Raising a lower bound a few operators at a time: 4 electrons in 6 orbitals of BeB⁺ at 1.85 Å

BeB⁺, with its nuclei 1.85 Å apart along z. We keep 4 electrons in 6 atom-centred combinations of ROHF/cc-pVDZ orbitals of the triplet, and freeze the other 4. They are 1 = s(Be), 2 = sp(B→Be), 3 = sp(B), 4 = px(Be), 5 = px(B), 6 = py(B).

Let a_p and b_p remove an up and a down electron from orbital p, and E_pq = a_p†a_q + b_p†b_q. Then H = Σ h_pq E_pq + ½ Σ (pq|rs) (E_pq E_rs − δ_qr E_ps) is defined by these rounded integrals, with h_pq = h_qp and (pq|rs) = (qp|rs) = (rs|pq). Any others are set to zero. That can drop small repulsion integrals, apart from their mean field, which we add to h. With that and the rounding, this H is only a model of the active space. Energies are in millihartree.
h11 = −1426, h22 = −1894, h33 = −1634, h44 = −1239, h55 = −1635, h66 = −1631, h12 = −300, h13 = 43, h23 = −71, h45 = −80
(11|11) = 437, (11|22) = 368, (11|33) = 256, (11|44) = 373, (11|55) = 293, (11|66) = 289, (22|22) = 674, (22|33) = 420, (22|44) = 283, (22|55) = 505, (22|66) = 503, (33|33) = 539, (33|44) = 207, (33|55) = 440, (33|66) = 446, (44|44) = 383, (44|55) = 239, (44|66) = 229, (55|55) = 492, (55|66) = 444, (66|66) = 499
(12|12) = 8, (13|13) = 19, (14|14) = 72, (15|15) = 5, (16|16) = 4, (23|23) = 16, (24|24) = 2, (25|25) = 81, (26|26) = 78, (34|34) = 5, (35|35) = 50, (36|36) = 51, (45|45) = 4, (56|56) = 26
(11|12) = 16, (11|13) = −42, (11|23) = −18, (11|45) = 10, (22|12) = 3, (22|13) = −2, (22|23) = −29, (22|45) = 5, (33|12) = −7, (33|13) = 48, (33|23) = 13, (33|45) = −10, (44|12) = 6, (44|13) = −38, (44|23) = −11, (44|45) = 2, (55|12) = −2, (55|13) = 19, (55|23) = 10, (55|45) = −2, (66|12) = −3, (66|13) = 21, (66|23) = 11, (66|45) = −2
(12|13) = −5, (12|23) = −2, (12|45) = 4, (13|23) = 5, (13|45) = −3, (14|15) = 11, (14|25) = 22, (14|34) = −16, (14|35) = 7, (15|24) = 2, (15|25) = 7, (15|34) = −2, (15|35) = 7, (16|26) = 6, (16|36) = 7, (23|45) = −2, (24|25) = 3, (25|34) = −8, (25|35) = 36, (26|36) = 36, (34|35) = −7

E₀ is the lowest energy of this finite-basis H for 4 electrons with total spin 1. ⟨H⟩ is linear in the moments γ_pq = ⟨E_pq⟩ and Γ(pq|rs) = ⟨E_pq E_rs⟩ − δ_qr γ_ps, the spin-free one- and two-electron reduced density matrices (RDMs). As H is real, we can take the state to be real, with γ_pq = γ_qp and Γ(pq|rs) = Γ(rs|pq) = Γ(qp|sr). Minimizing ⟨H⟩ over all values of the moments that meet a chosen set of necessary conditions is a semidefinite program, and gives a lower bound (the variational 2-RDM method, or bootstrap).

Our operators are the excitations E_pq, the triplet excitations M_pq = √6 b_p†a_q, the singlet pairs S_pq = b_q a_p + b_p a_q, the triplet pairs T_pq = √6 a_q a_p, the hole pairs S† and T†, and c_p = √2 a_p and c†. The square roots only clear fractions. Averaging a state over all directions of its spin leaves γ and Γ unchanged, so we always do so, for trial states too. Then γ and Γ determine the averages of our operators' products. Normal ordering gives
⟨M_pq†M_rs⟩ = 3δ_pr γ_qs − Γ(qp|rs) − 2Γ(qs|rp)
⟨S_pq†S_rs⟩ = Γ(pr|qs) + Γ(ps|qr)
⟨T_pq†T_rs⟩ = Γ(pr|qs) − Γ(ps|qr)

The N-representability conditions that we impose are:
- Sum rules, two for the number of electrons and one for the total spin: Σ γ_pp = 4, Σ_r Γ(pq|rr) = 3γ_pq and Σ Γ(pq|qp) = −4.
- Box bounds: 0 ≤ γ_pp ≤ 2, 0 ≤ Γ(pp|qq) ≤ 4, and any other γ is within ±1 and Γ within ±2.
- ⟨A†A⟩ ≥ 0 for each single operator A above.
- The square O†O has ⟨O†O⟩ ≥ 0 for every real combination O of the operators in a chosen basis, so that their moment matrix ⟨A†B⟩ is positive semidefinite. It has a block for each type of operator, and the constant 1 counts as type E. Complete blocks give the P (S, T), Q (S†, T†) and G (E, M) conditions.

This H is small enough to diagonalize, so we do that first. To make a trial state, we take the main kets of the exact lowest state, and optimize and round their amplitudes. This trial state, which we don't normalize, gives an upper bound. In its kets, pq creates the singlet pair a_p†b_q† + a_q†b_p†, pp creates a_p†b_p†, and a lone p creates a_p†.
ψ = 50|12 3 5⟩ + 45|22 3 5⟩ + 42|22 3 4⟩ + 41|11 3 5⟩ + 37|12 3 4⟩ + 20|11 3 4⟩ − 18|22 1 5⟩ + 14|11 2 5⟩ − 11|22 1 4⟩ − 11|33 2 4⟩ − 10|33 1 4⟩ + 7|13 2 4⟩ + 7|66 1 5⟩ + 6|55 1 4⟩ + 6|55 2 4⟩ + 6|66 1 4⟩ + 5|11 2 4⟩ + 5|66 2 4⟩ − 5|66 3 4⟩ + 4|35 1 2⟩ + 4|66 2 5⟩ − 4|66 3 5⟩ − 3|33 1 5⟩ − 3|44 2 5⟩
Its energy is U ≈ −5025.836, and its correlation energy, counted from the determinant of its most occupied natural orbitals, is 30. The orbitals hold 0.88, 1.13, 0.96, 0.35, 0.66 and 0.02 electrons. By the gap we mean U minus the lower bound, and by a gain or loss a rise or fall of the lower bound. We also solve with complete blocks beforehand, and use that bound and E₀ to judge our progress and decide when to stop.

We start with these operators in the basis:
Complete blocks: E, S†, T†
The bound is then −5099.6.

At each step we look for single operators or small groups that would rule out the current minimizer, and shortlist them, mainly by cheap estimates that use ψ. We try each candidate by solving again, and keep the one that raises the bound most per operator. Those that we show or work through are picked afterwards: the winner, and a sample that favours large gains and violations. Choices are made before rounding, and ties or very near ties are broken arbitrarily. Gains, losses and computed bounds follow from the rounded gaps, so a very small gain or loss shows as zero. Moments, matrix entries, weights and other diagnostics are each rounded from unrounded values, so they can disagree in the last digits, or show as zero when small. Numbers are computed in floating point unless they are called proved. Proved bounds are rounded outwards, and the windows between them come from the printed numbers, as do percentages. By the minimizer we mean the optimal moments, taken near their analytic centre if they aren't unique.

The dual solution is a certificate: it writes ⟨H⟩ as the bound plus nonnegative terms, such as weighted squares. A term's slack is its value in ψ, so the slacks add up to the gap and show where the bound, or ψ, falls short. In a tight certificate, an operator's square can therefore have a large weight only if the operator nearly annihilates ψ. A certificate's split into squares isn't unique, so squares that we quote in different places can come from different splits. If a square averages to −v at the minimizer, forcing it up to zero should raise the bound by about kv²/2, where k is its stiffness. A new operator often gains more than that, since it allows other squares too. One extra solve gives the stiffness of every square: 1/k = gᵀ(∇²Φ)⁻¹g, where g is the gradient of that average with respect to the independent moments, and Φ = −μ Σ log det is the interior-point solver's barrier, summed over the blocks and scalar inequalities, at the central path's point with μ = gap/200.

Step 1. The gap is 73.8. We try 12 candidates, and show 9.
Slack in each block or other part of the certificate, leaving out any that rounds to zero: box bounds 2, single operators 10, E 51, S† 11.
(a) The minimizer has Γ(12|21) = 0.59 (0.45 in ψ; coefficient 8 in ⟨H⟩, counting every term with this moment), Γ(12|31) = −0.33 (−0.20 in ψ; coefficient −10 in ⟨H⟩), Γ(11|23) = 0.35 (0.24 in ψ; coefficient −36 in ⟨H⟩), Γ(11|22) = 0.59, Γ(11|33) = 0.67 and Γ(13|31) = −0.45. For O = T12 − 0.5 T13,
⟨O†O⟩ = [Γ(11|22) − Γ(12|21)] + 0.25[Γ(11|33) − Γ(13|31)] − [Γ(11|23) − Γ(12|31)] = 0.00 + 0.28 − 0.68 = −0.40, against 0.043 in ψ.
Adding T12 and T13 would give the enlarged matrix the lowest eigenvalue −0.32, whose eigenvector's square has stiffness 190, which suggests a gain of 10. They gain 11.6.
(b) The minimizer has Γ(36|36) = −0.18 (−0.02 in ψ; coefficient 51 in ⟨H⟩), Γ(22|22) = 0.54, Γ(23|23) = 0.01, Γ(26|26) = −0.19, Γ(33|33) = 0 and Γ(66|66) = 0. For O = S66 + 0.9 S33 + 0.3 S22,
⟨O†O⟩ = 2Γ(66|66) + 1.62Γ(33|33) + 0.18Γ(22|22) + 3.6Γ(36|36) + 1.2Γ(26|26) + 1.08Γ(23|23) = 0.00 + 0.00 + 0.10 − 0.65 − 0.23 + 0.01 = −0.77, against 0.064 in ψ.
Adding S22, S33 and S66 would give eigenvalue −0.41 and stiffness 89, so we expect 7.5. They gain 8.4.
(c) The minimizer has Γ(35|35) = −0.15 (−0.02 in ψ; coefficient 50 in ⟨H⟩), Γ(55|55) = 0 and Γ(56|56) = −0.02. For O = S33 + 0.8 S66 + 0.7 S55,
⟨O†O⟩ = 2Γ(33|33) + 1.28Γ(66|66) + 0.98Γ(55|55) + 3.2Γ(36|36) + 2.8Γ(35|35) + 2.24Γ(56|56) = 0.00 + 0.00 + 0.00 − 0.58 − 0.42 − 0.04 = −1.04, against 0.01 in ψ.
Adding S33, S55 and S66 would give eigenvalue −0.49 and stiffness 85, so we expect 10. They gain 10.3.
Gains from other candidates: M11, M13 and M22 → 8.3; S33, S44 and S55 → 6.4; S33 and S66 → 5.0; T12 and T23 → 9.1; T13 and T23 → 6.2; c1, c2 and c3 → 5.6.
We keep T12 and T13. To see why T12 and T13 go together, note that T12|22 1 5⟩ = −T13|12 3 5⟩. These kets have amplitudes −18 and 50 in ψ, so they cancel in T12 − 0.36 T13. Its square averages to 0.0086 in ψ, against 0.15 for T12 alone. The new certificate has T13 in the square of T12 − 0.37 T13, with weight 52.

Step 2. The gap is 62.2. We try 14 candidates, and show 7.
Terms with most slack, taking at most one from each block: the square of E26 + 0.86 E36 + 0.39 E63 + 0.3 E62 + … with weight 63 has 9; the square of S12† + 0.89 S22† + 0.63 S11† + 0.41 S55† + … with weight 18 has 7.
The off-diagonal moments that lower the minimizer's energy most, relative to ψ, are Γ(26|62) = −0.15 (0.00 in ψ; coefficient 78 in ⟨H⟩), Γ(25|25) = −0.14 (−0.01 in ψ; coefficient 81 in ⟨H⟩), Γ(36|36) = −0.22 (−0.02 in ψ; coefficient 51 in ⟨H⟩) and γ23 = 0.28 (0.22 in ψ; coefficient −142 in ⟨H⟩).
The minimizer has Γ(26|26) = −0.18 (−0.08 in ψ; coefficient 78 in ⟨H⟩), Γ(66|66) = 0 (0.023 in ψ) and Γ(22|22) = 0.58. For O = S66 + 0.3 S22,
⟨O†O⟩ = 2Γ(66|66) + 0.18Γ(22|22) + 1.2Γ(26|26) = 0.000 + 0.104 − 0.216 = −0.112, against 0.055 in ψ.
Adding S22 and S66 would give eigenvalue −0.10 and stiffness 380, so we expect 1.9. They gain 2.7.
Other candidates:
add | lowest eigenvector of the enlarged matrix | eigenvalue −v | eigenvector's square in ψ | k | kv²/2 | gain
M11, M13, M22, M32 | 0.7 M22 + 0.6 M11 + 0.3 M32 + 0.3 M13 | −0.28 | 0.12 | 81 | 3.2 | 5.9
S11, S44, S55 | 0.7 S44 + 0.7 S55 + 0.2 S11 | −0.21 | 0.046 | 140 | 3.1 | 3.5
S22, S33, S55, S66 | 0.6 S33 + 0.6 S66 + 0.4 S55 + 0.2 S22 | −0.62 | 0.024 | 81 | 16 | 16.4
S23, S66 | 0.9 S66 + 0.3 S23 | −0.12 | 0.014 | 400 | 2.9 | 3.4
S33, S55, S66 | 0.7 S33 + 0.6 S66 + 0.4 S55 | −0.55 | 0.008 | 66 | 10 | 10.2
S33, S66 | 0.7 S33 + 0.7 S66 | −0.44 | 0.017 | 64 | 6.2 | 5.3
We keep S22, S33, S55 and S66.

Step 3. The gap is 45.8. We try 14 candidates, and show 9.
Terms with most slack: the square of E11 + 0.86 E44 + 0.46 E21 − 1.01 + … with weight 135 has 6; the square of T26† + 0.84 T16† + 0.24 T36† with weight 13 has 3.0.
Off the diagonal, the energy is lowered most by Γ(26|62) = −0.16 (0.00 in ψ; coefficient 78 in ⟨H⟩), Γ(36|63) = −0.17 (0.00 in ψ; coefficient 51 in ⟨H⟩), Γ(25|25) = −0.11 (−0.01 in ψ; coefficient 81 in ⟨H⟩) and Γ(25|35) = −0.13 (−0.04 in ψ; coefficient 72 in ⟨H⟩).
The minimizer has Γ(15|24) = 0.078 (0.01 in ψ; coefficient 4 in ⟨H⟩), Γ(11|22) = 0.68, Γ(12|21) = 0.53, Γ(14|25) = −0.001, Γ(44|55) = 0.004 and Γ(45|54) = 0.004. For O = T45 + 0.4 T12,
⟨O†O⟩ = [Γ(44|55) − Γ(45|54)] + 0.16[Γ(11|22) − Γ(12|21)] + 0.8[Γ(14|25) − Γ(15|24)] = 0.000 + 0.024 − 0.063 = −0.039, against 0.029 in ψ.
Adding T45 would give eigenvalue −0.036 and stiffness 430, so we expect 0.3. It gains 0.7.
Other candidates:
add | eigenvector | −v | in ψ | k | kv²/2 | gain
M11, M21 | 0.8 M21 + 0.6 M11 | −0.10 | 0.086 | 130 | 0.7 | 0.7
M12, M21, M22 | 0.7 M22 − 0.5 M21 + 0.4 M12 | −0.25 | 0.075 | 96 | 3.0 | 4.0
S13 | 0.6 S13 + 0.5 S55 + 0.5 S66 − 0.3 S33 + … | −0.26 | 0.065 | 160 | 5.4 | 5.5
S23 | 0.6 S66 − 0.5 S33 + 0.5 S55 + 0.4 S23 + … | −0.17 | 0.030 | 150 | 2.2 | 2.7
S44 | 0.7 S44 + 0.7 S55 − 0.2 S33 + 0.1 S22 + … | −0.17 | 0.034 | 130 | 1.9 | 2.9
T23 | 0.7 T12 − 0.6 T13 + 0.4 T23 | −0.013 | 0.0093 | 1200 | 0.1 | 0.2
T25, T34, T35 | 0.7 T34 − 0.6 T35 − 0.2 T25 | −0.091 | 0.081 | 240 | 1.0 | 0.7
T34, T35 | 0.7 T34 − 0.7 T35 | −0.069 | 0.070 | 240 | 0.6 | 0.4
We keep S13, which takes a singlet pair from s(Be) and sp(B).

Step 4. The gap is 40.3. We try 13 candidates, and show 9.
Slack by part: box bounds 0.1, single operators 3.8, E 24.0, S 4.2, S† 7.3, T 0.4, T† 0.5.
(a) The minimizer has Γ(12|12) = 0.24 (0.37 in ψ; coefficient 8 in ⟨H⟩), Γ(11|22) = 0.67 (0.60 in ψ), γ11 = 0.86, γ12 = 0.897, γ22 = 1.111, Γ(12|21) = 0.51, Γ(12|22) = 0.524 and Γ(22|22) = 0.58. For O = M22 − 0.7 M21 + 0.6 M12,
⟨O†O⟩ = [3γ22 − 3Γ(22|22)] + 0.49[3γ11 − 2Γ(11|22) − Γ(12|21)] + 0.36[3γ22 − 2Γ(11|22) − Γ(12|21)] − 1.4[3γ12 − 3Γ(12|22)] − 3.6Γ(12|22) + 2.52Γ(12|12) = 1.59 + 0.36 + 0.53 − 1.57 − 1.89 + 0.60 = −0.38, against 0.11 in ψ.
Adding M12, M21 and M22 would give eigenvalue −0.20 and stiffness 100, so we expect 2.0. They gain 3.0.
(b) The minimizer has Γ(45|45) = −0.07 (0.00 in ψ; coefficient 4 in ⟨H⟩), Γ(56|56) = 0.05 (0.01 in ψ; coefficient 26 in ⟨H⟩), Γ(46|46) = 0.030 (−0.002 in ψ; coefficient 0 in ⟨H⟩), Γ(44|44) = 0, Γ(55|55) = 0.05 and Γ(66|66) = 0.05. For O = S44 + 0.8 S55 − 0.6 S66,
⟨O†O⟩ = 2Γ(44|44) + 1.28Γ(55|55) + 0.72Γ(66|66) + 3.2Γ(45|45) − 2.4Γ(46|46) − 1.92Γ(56|56) = 0.00 + 0.06 + 0.04 − 0.22 − 0.07 − 0.10 = −0.29, against 0.018 in ψ.
Adding S44 would give eigenvalue −0.17 and stiffness 150, so we expect 2.2. It gains 4.0.
Gains from other candidates: M11, M12 and M21 → 2.0; M11 and M21 → 0.7; S12 → 1.3; S23 → 0.7; S45 → 1.2; T15, T24 and T35 → 1.1; T45 → 0.6.
We keep S44, which takes a singlet pair from px(Be). The new certificate has S44 in the square of S44 − 0.32 S66 + 0.29 S55 − 0.28 S13 + …, with weight 31.

Step 5. The gap is 36.3. We try 24 candidates, and show 6.
Gains from some candidates: M11, M12 and M21 → 1.6; M11 and M22 → 0.1; M12, M21 and M22 → 2.4; S12 → 1.1; S45 → 0.6; T15, T24 and T35 → 0.5.
A larger group can help where its members can't. So when progress is slow, we may also add many of a block's operators at once, and repeatedly drop those that the certificate needs least. Of the groups along the way that are small enough for one step (never over 14) and keep over 15% of the gain that the pruning starts with, we take the one that gains most per operator. Blocks that are hardly violated or lack fewer than four operators are left out. A dash means that the operators added gain too little to be worth pruning, or that pruning left no such group.
block | lowest eigenvalue if complete | missing operators | gain from all | group left by pruning | its gain | per operator
M | −0.30 | 36 | 13.6 | M11, M12, M13, M21 | 3.6 | 0.90
S | −0.21 | 15 | 16.1 | S11, S12, S14, S15, S24, S25, S34 | 10.9 | 1.6
T | −0.061 | 13 | 1.0 | – | – | –
We keep S11, S12, S14, S15, S24, S25 and S34.

Step 6. The gap is 25.43. We try 12 candidates, and show 7.
Off the diagonal, the energy is lowered most by γ23 = 0.28 (0.22 in ψ; coefficient −142 in ⟨H⟩), Γ(26|62) = −0.09 (0.00 in ψ; coefficient 78 in ⟨H⟩) and Γ(36|63) = −0.12 (0.00 in ψ; coefficient 51 in ⟨H⟩).
The minimizer has Γ(12|66) = 0.135 (0.01 in ψ; coefficient −6 in ⟨H⟩), Γ(16|62) = −0.044 (0.00 in ψ; coefficient 12 in ⟨H⟩), Γ(11|66) = 0.078, Γ(16|61) = −0.075, Γ(22|66) = 0.088 and Γ(26|62) = −0.088. For O = T16 − 0.9 T26,
⟨O†O⟩ = [Γ(11|66) − Γ(16|61)] + 0.81[Γ(22|66) − Γ(26|62)] − 1.8[Γ(12|66) − Γ(16|62)] = 0.153 + 0.143 − 0.322 = −0.026, against 0.0029 in ψ.
Adding T16 and T26 would give eigenvalue −0.015 and stiffness 580, so we expect 0.07. They gain 0.08, though neither helps alone.
Other candidates:
add | eigenvector | −v | in ψ | k | kv²/2 | gain
M11, M21, M31 | 0.8 M21 + 0.5 M11 + 0.2 M31 | −0.067 | 0.067 | 150 | 0.34 | 0.49
S23 | 0.5 S33 − 0.5 S12 − 0.4 S23 + 0.4 S22 + … | −0.030 | 0.022 | 310 | 0.14 | 0.39
S35 | 0.7 S35 + 0.5 S24 − 0.4 S15 − 0.3 S14 + … | −0.056 | 0.010 | 420 | 0.66 | 0.89
S45 | 0.7 S45 − 0.6 S66 − 0.3 S33 − 0.2 S22 + … | −0.15 | 0.015 | 73 | 0.82 | 1.66
T16, T26, T36 | 0.7 T16 − 0.6 T26 + 0.4 T36 | −0.055 | 0.0003 | 480 | 0.73 | 0.84
T45 | 0.9 T45 + 0.4 T12 − 0.03 T13 | −0.017 | 0.019 | 570 | 0.08 | 0.17
We keep S45, which takes a singlet pair from px(Be) and px(B). The new certificate has S45 in the square of S45 − 0.12 S22 − 0.1 S66 + 0.08 S11 + …, with weight 47, and its cross terms with S45 supply 14 of the coefficient 22 of Γ(14|15) in ⟨H⟩.

Step 7. The gap is 23.77. We try 12 candidates, and show 8.
Terms with most slack: the square of S55 + 0.76 S13 + 0.5 S66 − 0.24 S33 + … with weight 24 has 3.2; the square of E35 + 0.9 E25 + 0.63 E52 − 0.42 E51 + … with weight 47 has 2.5.
(a) The minimizer has Γ(12|66) = 0.13 (0.01 in ψ; coefficient −6 in ⟨H⟩), Γ(26|62) = −0.09 (0.00 in ψ; coefficient 78 in ⟨H⟩), Γ(11|66) = 0.08, Γ(16|61) = −0.07, Γ(16|62) = −0.05 and Γ(22|66) = 0.09. For O = S26 − 0.9 S16,
⟨O†O⟩ = [Γ(22|66) + Γ(26|62)] + 0.81[Γ(11|66) + Γ(16|61)] − 1.8[Γ(12|66) + Γ(16|62)] = 0.000 + 0.008 − 0.144 = −0.136, against less than 0.001 in ψ.
Adding S16 and S26 would give eigenvalue −0.080 and stiffness 640, so we expect 2.0. They gain 2.29, though neither helps alone.
(b) The minimizer has Γ(33|55) = 0.49 (0.61 in ψ). For A = S35, B = S14 and C = S24,
⟨A†A⟩ = Γ(33|55) + Γ(35|53) = 0
⟨A†B⟩ = Γ(13|45) + Γ(15|43) = 0.040, ⟨B†B⟩ = Γ(11|44) + Γ(14|41) = 0.05
⟨A†C⟩ = Γ(23|45) + Γ(25|43) = 0.00, ⟨B†C⟩ = Γ(12|44) + Γ(14|42) = 0.12, ⟨C†C⟩ = Γ(22|44) + Γ(24|42) = 0.26
So O = A − 0.9B + 0.4C has ⟨O†O⟩ = −0.076, against 0.012 in ψ.
Adding S35 would give eigenvalue −0.050 and stiffness 290, so we expect 0.36. It gains 0.77.
(c) The minimizer has γ11 = 0.857 (0.879 in ψ) and Γ(11|22) = 0.65 (0.60 in ψ). For A = M21, B = M11 and C = M31,
⟨A†A⟩ = 3γ11 − 2Γ(11|22) − Γ(12|21) = 0.79
⟨A†B⟩ = −3Γ(11|12) = −1.165, ⟨B†B⟩ = 3γ11 − 3Γ(11|11) = 1.67
⟨A†C⟩ = −2Γ(11|23) − Γ(12|31) = −0.35, ⟨B†C⟩ = −3Γ(11|13) = 0.02, ⟨C†C⟩ = 3γ11 − 2Γ(11|33) − Γ(13|31) = 1.49
So O = A + 0.7B + 0.2C has ⟨O†O⟩ = −0.10, against 0.093 in ψ.
Adding M11, M21 and M31 would give eigenvalue −0.066 and stiffness 150, so we expect 0.33. They gain 0.45.
Gains from other candidates: M11, M12 and M21 → 0.33; M21 and M22 → 0.06; T16 and T26 → 0.06; T16, T26 and T36 → 0.59; T23 → 0.21.
We keep S16 and S26. Since S16 takes an electron from the nearly empty py(B), it nearly annihilates ψ, and its square averages to only 0.0059 there. The new certificate has S16 in the square of S26 − 0.63 S16, with weight 42.

With 18 operators added, the bound is −5047.32 and the gap is 21.48. We stop here to keep the program small.

To judge what completing one block would gain, we can add up kv²/2 over the negative eigenvectors that it would have at the last minimizer:
block | lowest eigenvalue | Σ kv²/2 | gain
M | −0.12 | 2.8 | 5.60
S | −0.033 | 0.58 | 1.26
T | −0.044 | 0.85 | 1.36
Completing every block, which gives all of P, Q and G, would leave a gap of 14.13. Adding the T1 and T2 conditions as well, ⟨O†O + OO†⟩ ≥ 0 for every cubic O, would leave 4.28.

Call an orbital full if it holds over 1.5 electrons in ψ, empty if under 0.5, and otherwise half-full. This is what the bound loses when a whole class of operators is taken out of the basis, leaving aside the constant and any linear operators:
block | takes electrons from | puts them into | operators | loss
E | half-full | half-full | 16 | 344
E | empty | half-full | 8 | 80.6
E | half-full | empty | 8 | 37.0
E | empty | empty | 4 | 69.4
S | half-full, half-full | – | 8 | 37.1
S | empty, half-full | – | 6 | 11.9
S | empty, empty | – | 2 | 20.1
S† | – | half-full, half-full | 10 | 7.63
S† | – | empty, half-full | 8 | 4.14
S† | – | empty, empty | 3 | 3.40
T | half-full, half-full | – | 2 | 15.5
T† | – | half-full, half-full | 6 | 0.00
T† | – | empty, half-full | 8 | 0.00
T† | – | empty, empty | 1 | 0.00

A cheaper search takes the candidate with the highest score per operator at each step, without trying the others. Let −v be the lowest eigenvalue that the candidate's block would have at the minimizer, and s the average in ψ of that eigenvector's square. To offset the factors √6, we divide the violations in blocks M, T and T† by 3 before comparing them. From the same start, each score picks up to 15 operators, and stops sooner if it finds no candidate that fits. These are its picks, and the gap after each:
By the violation v: S33 and S66 → 68.8; S55 → 63.5; S13 → 55.4; S44 → 52.4; S11 and S12 → 46.2; S45 → 44.9; S22 → 43.9; S23 → 43.0; M11, M12 and M13 → 32.5; M22 → 28.62; M32 → 27.04.
By the relative violation v/(v + s): S16 and S26 → 73.6; S36 → 72.8; T16 and T26 → 71.7; T36 → 69.4; S33 and S55 → 64.8; S66 → 58.6; S23 → 51.6; S44 → 49.0; S45 → 48.3; S12 → 46.2; S22 → 40.8; S13 → 37.1.
By their product v²/(v + s): S33 and S66 → 68.8; S55 → 63.5; S13 → 55.4; S44 → 52.4; S11 and S12 → 46.2; S45 → 44.9; T12 and T13 → 35.1; S22 → 33.8; S23 → 32.9; S14 and S24 → 27.98; S15 → 27.18.
The search above, which also added many operators at once and pruned them, left 25.43 after 15 operators.

The sum-of-squares certificate for the conditions that we chose, rounded to rational numbers and verified in exact arithmetic, proves E₀ ≥ −5047.32. These are some of its main squares:
weight | operator | slack
129 | E11 + 0.78 E44 + 0.58 E21 − 0.83 + … | 1.9
49 | E22 − 0.8 E23 + 0.58 E44 − 0.73 + … | 0.9
31 | S12 − 0.69 S11 − 0.57 S22 + 0.16 S13 + … | 0.5
25 | E31 − 0.89 E32 + 0.66 E33 − 0.43 E21 + … | 1.1
25 | S12† + 0.73 S22† + 0.54 S11† + 0.3 S45† + … | 1.3
13 | S25† + 0.9 S14† + 0.85 S24† + 0.68 S15† + … | 0.6
The operator S12 − 1.1 S11 takes an electron from the antibonding combination of sp(B→Be) and s(Be), φ2 − 1.1φ1 (where φ_p is orbital p), which holds only 0.07 electrons. So its square averages to only 0.070 in ψ, against 1.1 for S12 alone.
The operator E31 − 0.9 E32 takes an electron from the antibonding combination of s(Be) and sp(B→Be), φ1 − 0.9φ2, which holds only 0.07 electrons. So its square averages to only 0.14 in ψ, against 0.40 for E31 alone.
The operator S12† + 0.9 S11† puts an electron into the bonding combination of sp(B→Be) and s(Be), φ2 + 0.9φ1, which already holds 1.94 electrons. So its square averages to only 0.071 in ψ, against 1.0 for S12† alone.

With the trial state, we have proved −5047.32 ≤ E₀ ≤ −5025.83, a window of 21.49, or 72% of ψ's correlation energy. Our earlier diagonalization gave E₀ ≈ −5027.67, so the lower bound is off by 19.65 and the upper by 1.84.